Two-sided bounds on the π ionization energies of 2-phenylpyridine

2-Phenylpyridine, C₁₁H₉N, has the SMILES c1ccc(-c2ccccn2)cc1, whose order numbers its heavy atoms. It is held planar, with these (y, z) in Å: C1 (−0.12, 3.50), C2 (−1.31, 2.76), C3 (−1.27, 1.37), C4 (−0.04, 0.68), C5 (−0.04, −0.81), C6 (1.15, −1.57), C7 (1.07, −2.96), C8 (−0.18, −3.57), C9 (−1.31, −2.74), N10 (−1.25, −1.41), C11 (1.14, 1.44), C12 (1.10, 2.83). Hydrogens lie on the outer bisectors, with C–H = 1.09 Å. Ĥ is the Coulomb Hamiltonian of 8 of its 12 valence π electrons (74 electrons in all are frozen) in 8 orbitals: π₃² π₄² π₅² π₆² of Hartree–Fock (RHF) in 6-31G, and the lowest 4 of the 6 virtual π combinations closest to the STO-3G space. Its rounded integrals define a finite-basis problem, not the continuum one. Energies are in eV, with totals counted from E(RHF) = −476.065 Eh. The Fock levels are π₃ −10.64 (27% on C7), π₄ −10.19 (25% on C6), π₅ −9.05 (27% on C2), π₆ −8.15 (18% each on C1 and C4), π₇ 4.41 (20% on C5), π₈ 5.62 (31% on C9), π₉ 6.55 and π₁₀ 7.50 (21% on C1). Percentages are uncertified weights of orbitals on atoms and, below, of vectors in excitations i → a of the RHF determinant (only the largest are listed).

ψ is the lowest of 1764 ¹A′ states (in Cs). Bound the vertical ionization energies I₁ ≤ I₂ ≤ …, counted within each symmetry, to ²A″ states of C₁₁H₉N⁺ in the same orbitals, with trial spaces of up to n + 1 holes and n particles (1h, 2h1p, …) and sharp floors under higher levels. Bounds are rounded outwards. Widths are taken from the printed bounds; other table entries, intermediate steps and diagnostics use unrounded values.

As exceptions, the intervals for I + ε and comparisons between bounds come from the printed numbers. In the tables, the Ritz value θ₁ is an upper bound, and so is rounded up.

A converged Temple bound fixes ψ's energy at −1.9881. Counted from there, Ritz values θ_j are upper bounds on I_j. Let W be the Gram matrix of their residuals, with W₁₁ = σ₁². Let β_m be level m + 1, rounded down after an untimed diagonalization and proved by a Cholesky factorization, so that I_(m+1) ≥ β_m. If θ_m < β_m, the eigenvalues of the m×m matrix θ_j δ_jk − W_jk/√((β_m − θ_j)(β_m − θ_k)) are lower bounds on I₁ to I_m (Lehmann; Temple for m = 1).

²A″ has 2352 states, beginning with 91% π₆ hole, 91% π₅ hole, 90% π₄ hole and 88% π₃ hole, and β₁ = 9.31, β₂ = 10.40 and β₃ = 10.76. The bare π₆ hole has θ = 8.145 + 1.988, and 11% of its variance is from 2h1p terms; its largest part is 14% π₅² π₆ → π₉². At 3h2p, θ₁ = 8.502, θ₂ = 9.403, W₁₁ = 3.389, W₂₂ = 3.277 and |W₁₂| = 0.001952. Temple gives I₁ ≥ 8.502 − 3.389/(9.31 − 8.502) ≈ 4.30. For m = 2 the diagonal is 8.502 − 3.389/1.898 = 6.72 and 9.403 − 3.277/0.997 = 6.12, and the coupling 0.001952/√(1.898×0.997) = 0.00142, so I₁ ≥ 6.11 and I₂ ≥ 6.71.
space | size | ms | θ₁ | σ₁ | I₁ ≥ (m = 1) | I₁ ≥ (m = 2) | I₁ ≥ (m = 3) | I₂ without β₁ | I₃ without β₂
1h | 4 | 13 | 10.14 | 5.86 | – | – | – | ≤ 11.05 | ≤ 12.18
2h1p | 68 | 9 | 9.82 | 5.41 | – | – | – | ≤ 10.79 | ≤ 11.87
3h2p | 412 | 19 | 8.51 | 1.84 | 4.30 | 6.11 | −3.27 | [6.98, 9.41] | [7.00, 10.52]
4h3p | 1176 | 160 | 8.47 | 1.52 | 5.73 | 6.94 | 1.67 | [7.46, 9.38] | [7.57, 10.48]
5h4p | 1940 | 550 | 8.409 | 0.291 | 8.314 | 8.365 | 8.372 | [9.264, 9.313] | [10.16, 10.42]
6h5p | 2284 | 840 | 8.408 | 0.206 | 8.360 | 8.386 | 8.389 | [9.278, 9.312] | [10.26, 10.42]
At 5h4p, m = 3 is 2.6 times as tight as Temple. At 3h2p, m = 3 is 2.8 times looser than Temple.

The best bounds, including those from β, compare with Koopmans' theorem (ε is the Fock level, as rounded) as follows, for the distinct tabulated levels enclosed to within 2 eV:
state | largest part | I | width/I | Koopmans' −ε | I + ε
1 ²A″ | 91% π₆ hole | [8.389, 8.408] | 0.23% | 8.15 | [0.239, 0.258]
2 ²A″ | 91% π₅ hole | [9.31, 9.312] | 0.021% | 9.05 | [0.260, 0.262]
3 ²A″ | 90% π₄ hole | [10.40, 10.42] | 0.19% | 10.19 | [0.21, 0.23]